Width of the second band of the optical superlattice 6 cos 4x + 5 cos 8x + 4 cos 10x

An atom on the infinite line has H = −d²/dx² + V with V = 6 cos 4x + 5 cos 8x + 4 cos 10x, of period π, in recoil units. Bound the width of band 2, counting the lowest as 1.

Bounds are rounded outwards (lower ones down, upper ones up). Percentages, and bounds on the width for this V, come from the printed numbers.

V is even, so by Floquet theory gap n lies between the levels aₙ and bₙ that grow out of cos nx and sin nx. Band 2 runs from max(a₁, b₁) to min(a₂, b₂), and bounding all four as below shows that these are b₁ and b₂. Subdividing the period proves V ≥ v = −8.01, against −15 from the amplitudes alone.

b₁ is the lowest level among sin x, sin 3x, sin 5x, …, where
V sin x = −3 sin 3x + 3 sin 5x − 2.5 sin 7x + 0.5 sin 9x + 2 sin 11x
V sin 3x = −3 sin x − 2.5 sin 5x + sin 7x + 2.5 sin 11x + 2 sin 13x
V sin 5x = 3 sin x − 2.5 sin 3x − 2 sin 5x + 3 sin 9x + 2.5 sin 13x + 2 sin 15x
V sin 7x = −2.5 sin x + sin 3x + 3 sin 11x + 2.5 sin 15x + 2 sin 17x
Twice the mean of f(H − E)g, for f and g up to sin 7x, is the matrix

  [1 − E, −3, 3, −2.5]
  [−3, 9 − E, −2.5, 1]
  [3, −2.5, 23 − E, 0]
  [−2.5, 1, 0, 49 − E]

At E = −0.28 its pivots in Gaussian elimination (exact in sign) are 1.28, 2.25, 7.12 and −0.516. As one is negative, min–max gives b₁ < −0.28. On the omitted waves H − E ≥ q² + v − E, where q ≥ 9 is the wave number. So the Schur complement is at least the matrix minus Σ uuᵀ/(q² + v − E), with u each wave's column of couplings. For the lower bound take E = −0.35:

omitted | u | denominator
sin 9x | (0.5, 0, 3, 0) | 81 − 8.01 + 0.35 = 73.34
sin 11x | (2, 2.5, 0, 3) | 121 − 8.01 + 0.35 = 113.34
sin 13x | (0, 2, 2.5, 0) | 169 − 8.01 + 0.35 = 161.34
sin 15x | (0, 0, 2, 2.5) | 225 − 8.01 + 0.35 = 217.34
sin 17x | (0, 0, 0, 2) | 289 − 8.01 + 0.35 = 281.34

The entries that change are
(1, 1): 1.35 − 0.25/73.34 − 4/113.34 ≈ 1.311299
(1, 2): −3 − 5/113.34 ≈ −3.044115
(1, 3): 3 − 1.5/73.34 ≈ 2.979547
(1, 4): −2.5 − 6/113.34 ≈ −2.552938
(2, 2): 9.35 − 6.25/113.34 − 4/161.34 ≈ 9.270064
(2, 3): −2.5 − 5/161.34 ≈ −2.530990
(2, 4): 1 − 7.5/113.34 ≈ 0.933827
(3, 3): 23.35 − 9/73.34 − 6.25/161.34 − 4/217.34 ≈ 23.170141
(3, 4): 0 − 5/217.34 ≈ −0.023005
(4, 4): 49.35 − 9/113.34 − 6.25/217.34 − 4/281.34 ≈ 49.227618

The pivots become 1.31, 2.20, 7.67 and 0.738. As none is negative, b₁ ≥ −0.35.

b₂ is the lowest level among sin 2x, sin 4x, sin 6x, …, where
V sin 2x = −3 sin 2x + 0.5 sin 6x − 2 sin 8x + 2.5 sin 10x + 2 sin 12x
V sin 4x = −2.5 sin 4x − 2 sin 6x + 3 sin 8x + 2.5 sin 12x + 2 sin 14x
V sin 6x = 0.5 sin 2x − 2 sin 4x + 3 sin 10x + 2.5 sin 14x + 2 sin 16x
V sin 8x = −2 sin 2x + 3 sin 4x + 3 sin 12x + 2.5 sin 16x + 2 sin 18x
Up to sin 8x the matrix is

  [1 − E, 0, 0.5, −2]
  [0, 13.5 − E, −2, 3]
  [0.5, −2, 36 − E, 0]
  [−2, 3, 0, 64 − E]

At E = 0.93 its pivots are 0.0700, 12.6, 31.2 and −1.78. As one is negative, b₂ < 0.93. For the lower bound take E = 0.83:

omitted | u | denominator
sin 10x | (2.5, 0, 3, 0) | 100 − 8.01 − 0.83 = 91.16
sin 12x | (2, 2.5, 0, 3) | 144 − 8.01 − 0.83 = 135.16
sin 14x | (0, 2, 2.5, 0) | 196 − 8.01 − 0.83 = 187.16
sin 16x | (0, 0, 2, 2.5) | 256 − 8.01 − 0.83 = 247.16
sin 18x | (0, 0, 0, 2) | 324 − 8.01 − 0.83 = 315.16

The entries that change are
(1, 1): 0.17 − 6.25/91.16 − 4/135.16 ≈ 0.0718447
(1, 2): 0 − 5/135.16 ≈ −0.0369932
(1, 3): 0.5 − 7.5/91.16 ≈ 0.4177271
(1, 4): −2 − 6/135.16 ≈ −2.0443918
(2, 2): 12.67 − 6.25/135.16 − 4/187.16 ≈ 12.6023864
(2, 3): −2 − 5/187.16 ≈ −2.0267151
(2, 4): 3 − 7.5/135.16 ≈ 2.9445102
(3, 3): 35.17 − 9/91.16 − 6.25/187.16 − 4/247.16 ≈ 35.0216948
(3, 4): 0 − 5/247.16 ≈ −0.0202298
(4, 4): 63.17 − 9/135.16 − 6.25/247.16 − 4/315.16 ≈ 63.0654330

The pivots become 0.0718, 12.6, 32.3 and 0.0489. As none is negative, b₂ ≥ 0.83.

So 1.11 ≤ b₂ − b₁ ≤ 1.28. With other numbers of waves in each sector:

waves | b₁ | b₂ | uncertainty/width | time
1 | [−2.4, 1.1] | [0.82, 1.01] | 312% | 3 ms
2 | [−0.44, 0.01] | [0.81, 1.01] | 55% | 2 ms
3 | [−0.36, −0.19] | [0.82, 1.00] | 30% | 2 ms
4 | [−0.349, −0.280] | [0.830, 0.929] | 14% | 2 ms
5 | [−0.349, −0.281] | [0.835, 0.868] | 8.6% | 2 ms
6 | [−0.34415, −0.34334] | [0.837143, 0.837242] | 0.077% | 3 ms
7 | [−0.34412, −0.34398] | [0.837147, 0.837169] | 0.014% | 2 ms
8 | [−0.344109, −0.344071] | [0.837147, 0.837168] | 0.0050% | 2 ms
9 | [−0.344108, −0.344091] | [0.837147, 0.837168] | 0.0032% | 3 ms
10 | [−0.3441075, −0.3441014] | [0.8371475, 0.8371492] | 0.00066% | 3 ms

The width therefore lies in [1.1812489, 1.1812567], about 39% of the free value 4 − 1.

A band's Wannier function is centred on x = 0 if its two edges have the same parity, and on π/2 otherwise (Kohn, Zak). Certified with up to 24 waves, and rounded outwards:

band | bottom | top | centre
1 | a₀ ≥ −1.137 | a₁ ≤ −0.401 | 0
2 | b₁ ≥ −0.345 | b₂ ≤ 0.838 | 0
3 | a₂ ≥ 5.839 | a₃ ≤ 8.590 | 0
4 | b₃ ≥ 9.094 | b₄ ≤ 13.081 | 0

Changing one amplitude:

amplitude of cos 10x | width of band 2
−4 | [1.18, 1.19]
0 | [1.21, 1.22]
2 | [1.20, 1.21]
4 | [1.18, 1.19]
8 | [1.13, 1.14]
12 | [1.07, 1.08]